Weighted clusters for the spin-1 bilinear-biquadratic model on the bilayer dice lattice, J = (1, 1, 1), b = −2

Spins 1 sit on the infinite bilayer dice lattice. Its 2D cell has six sites (A1, A2, B1 to B4), and B2(1,0) is B2 shifted by (1,0) cells. Each cell's 15 bonds form three symmetry classes:
class 1, J₁ = 1: A1–B2, A1–B2(1,0), A1–B2(0,1), A1–B3, A1–B3(−1,0), A1–B3(0,−1), A2–B1, A2–B1(1,0), A2–B1(0,1), A2–B4, A2–B4(−1,0), A2–B4(0,−1) (in a layer, making separate nets)
class 2, J₂ = 1: B1–B2, B3–B4 (rungs, making dimers)
class 3, J₃ = 1: A1–A2 (rungs, making dimers)
H = Σ J [Sᵢ·Sⱼ + b (Sᵢ·Sⱼ)²] counts each bond once, with b = −2 and ħ = 1. Bound the ground-state energy per site, e.

Bounds are rounded outwards (lower ones down, upper ones up). Unless stated otherwise, gaps and percentages come from the printed numbers.

Let c₁, c₂, c₃ be the means of ⟨S·S⟩ over each class and q₁, q₂, q₃ those of ⟨(S·S)²⟩ over each class. Then e = 2c₁ + (1/3)c₂ + (1/6)c₃ − 4q₁ − (2/3)q₂ − (1/3)q₃. One bond has S·S = −2, −1, 1 at total spin 0, 1, 2, with levels −10, −3, −1. Term by term, e ≥ −(5/2) × 10 = −25.0000.

Any state bounds e from above. These repeat a unit along the given cell vectors, perhaps with commuting or disjoint gates on top, so that interval arithmetic can evaluate them on the infinite lattice.
optimized unit | repeated by | e ≤
six unentangled spins | (1,0) (0,1) | −12.5 + 10⁻⁶
one 10-site and one 8-site cluster | (1,1) (1,−2) | −13.2048
one 10-site and one 8-site cluster joined by six 3-site gates | (1,0) (1,−3) | −13.4949

For Anderson's cluster bound, spread one cell's total couplings, 12 for c₁, 2 for c₂, 1 for c₃, −24 for q₁, −4 for q₂ and −2 for q₃, over the matching terms in a cluster, to make an operator W. Averaged over its symmetry copies, ⟨W⟩ = 6e in the ground state, so e ≥ λ/6 for its lowest eigenvalue λ. The weights can be tuned, and other terms added with weights that cancel over equivalent places, since neither changes that average. These are five of 22 clusters tried with tuned weights, each the best trade-off of bound and simplicity in its size range, except IV, picked as a weaker contrast:
I, a square with one of its 14 neighbours: A1, A2, B1, B2, B3
II, B1 with its four neighbours and one further site: B1, A2, B2, A2(−1,0), A2(0,−1), A1
III, A1 with six of its seven neighbours and one further site: A1, B2, B3(−1,0), B3(0,−1), B2(1,0), B2(0,1), A2, B1
IV, a square with four of its 14 neighbours: A1, A2, B1, B2, B1(1,0), B1(0,1), B2(1,0), B2(0,1)
V, a class-1 bond with eight of its nine neighbours: A1, B2, A2, B1, B3(−1,0), B3(0,−1), A1(−1,0), A1(0,−1), B2(1,0), B2(0,1)

The table has certified lower bounds on e, with the number of free weights in brackets. The gap is from a row's best bound to the best trial state's energy, relative to 6.8282, that state's depth below the infinite-temperature energy −20/3.
cluster | sites | bonds by class | equal weights | tuned weights | added pair terms | added four-site terms | gap | seconds
I | 5 | 3+1+1 | −18.0235 | −17.2106 (4) | −17.2104 (8) | −17.2104 (9) | 54% | 0.1
II | 6 | 4+1+1 | −16.3647 | −15.4447 (4) | −15.3783 (10) | −15.3770 (15) | 28% | 0.3
III | 8 | 6+1+1 | −15.1478 | −14.8364 (6) | −14.6052 (18) | −14.6018 (49) | 16% | 2
IV | 8 | 6+3+1 | −15.7257 | none free | none free | none free | 33% | <0.1
V | 10 | 10+1+1 | −15.4530 | −14.5433 (10) | −14.4148 (28) | not run | 13% | 28
On V, tuned weights close 46% of the gap from −15.4530 and added pair terms 6.6%. The 6 sites of II beat the 8 of IV by 0.3487.

Number the sites of V from 1 to 10. Each row's terms share its weight evenly.
for | terms | equal weight | mean in a ground state of that W | tuned weight
c₁ | 1–2 | 1.2 | −0.846 | 7
c₁ | 1–5, 1–6 | 2.4 | −0.796 | 3.4
c₁ | 1–9, 1–10 | 2.4 | −1.107 | 1.5
c₁ | 2–7, 2–8 | 2.4 | −0.806 | 3.3
c₁ | 3–4 | 1.2 | −1.320 | −0.7
c₁ | 5–7, 6–8 | 2.4 | −1.712 | −2.5
c₂ | 2–4 | 2 | −1.373 | 2
c₃ | 1–3 | 1 | −0.973 | 1
q₁ | 1–2 | −2.4 | 2.097 | −3.4
q₁ | 1–5, 1–6 | −4.8 | 2.064 | −5.9
q₁ | 1–9, 1–10 | −4.8 | 2.399 | −7
q₁ | 2–7, 2–8 | −4.8 | 2.110 | −4.8
q₁ | 3–4 | −2.4 | 2.805 | −1
q₁ | 5–7, 6–8 | −4.8 | 3.415 | −1.9
q₂ | 2–4 | −4 | 2.903 | −4
q₃ | 1–3 | −2 | 2.236 | −2
Equal weights let q₁ be 2.064 on 1–5 but 3.415 on the equivalent 5–7. Tuning gives these two terms the weights −3.0 and −0.95, and both means become 2.310 in a mixture of the tuned W's lowest states. For total Sᶻ = 0, 1, 2, 3, 4, W's lowest levels are −87.2602, −87.2602, −87.2602, −86.2640, −85.4693, and no other sector goes below the least of them. With these rounded weights, interval Cholesky factorization proves W ≥ −87.2602, so e ≥ −14.5434. The table's −14.5433 comes from a separate certificate, with the weights tuned to seven decimals.

That optimum still tells apart operators that the lattice makes equivalent. Added terms equalize the sets (a), (b) and (c) in turn, each the best of up to four tried, using eight of the 18 further free weights.
set | added terms | mean just before its turn | weight
(a) | S·S on 2–9, 2–10 | 0.834 | −5.44
(a) | S·S on 5–6 | 0.921 | 2.48
(a) | S·S on 9–10 | 0.958 | 2.96
(b) | S·S on 1–4 | 0.857 | −1.18
(b) | S·S on 2–3 | 0.813 | −4.17
(b) | S·S on 3–5, 3–6 | 0.894 | 0.89
(b) | S·S on 3–9, 3–10 | 0.897 | 2.73
(b) | S·S on 4–7, 4–8 | 0.875 | 1.73
(c) | (S·S)² on 2–9, 2–10 | 1.113 | −2.04
(c) | (S·S)² on 5–6 | 1.181 | 0.92
(c) | (S·S)² on 9–10 | 1.185 | 1.12
The 16 earlier weights are now 3.6, 4.67, 3.59, 1.11, −0.73, −0.24, 2, 1, −5.33, −5.73, −5.95, −6.02, −0.58, −0.39, −4, −2. With this rounding, W ≥ −86.6063, so e ≥ −14.4344, a gain of 0.109. With unrounded weights, the three steps bring 55%, 29% and 16% of the gain. The table's −14.4148 comes from a separate certificate, with all 28 free weights tuned to seven decimals.

The best lower bound is the table's entry for V with added pair terms, whose certificate isn't printed. So −14.4148 ≤ e ≤ −13.4949, which is 0.9949 to 1.9148 below the unentangled state's −12.5.
uncertified mean | optimum of cluster V | best trial state | difference × coefficient in e
c₁ | −1.0736 | −1.0141 | 0.1190
c₂ | −1.3324 | −1.2290 | 0.0345
c₃ | −0.9679 | −1.0073 | −0.0066
q₁ | 2.2941 | 2.1374 | 0.6268
q₂ | 2.6583 | 2.4457 | 0.1417
q₃ | 2.1408 | 2.1268 | 0.0047
The last column adds up to 0.9201, which differs from cluster V's gap of 0.9199 owing to rounding.

Retuning cluster III, without added terms, at other values of b gives these bounds, beside some of its uncertified means:
b | e ≥ | q₁ | q₂ | q₃
−3.5 | −23.9096 | 2.33 | 3.19 | 2.02
−3 | −20.8784 | 2.33 | 3.18 | 2.02
−2.5 | −17.8531 | 2.33 | 3.16 | 2.02
−1.5 | −11.8326 | 2.31 | 3.09 | 2.03
−1 | −8.8497 | 2.29 | 3.04 | 2.03
0 | −3.0266 | 2.18 | 2.82 | 2.00
Used as a trial state at another b, the original ground state has energy e + (2q₁ + (1/3)q₂ + (1/6)q₃)(b + 2), which can't be below that row's bound. Since e ≤ −13.4949, b = 0 gives 2q₁ + (1/3)q₂ + (1/6)q₃ ≥ (−3.0266 + 13.4949)/2 ≥ 5.234 and b = −3.5 gives 2q₁ + (1/3)q₂ + (1/6)q₃ ≤ (−23.9096 + 13.4949)/(−1.5) ≤ 6.944.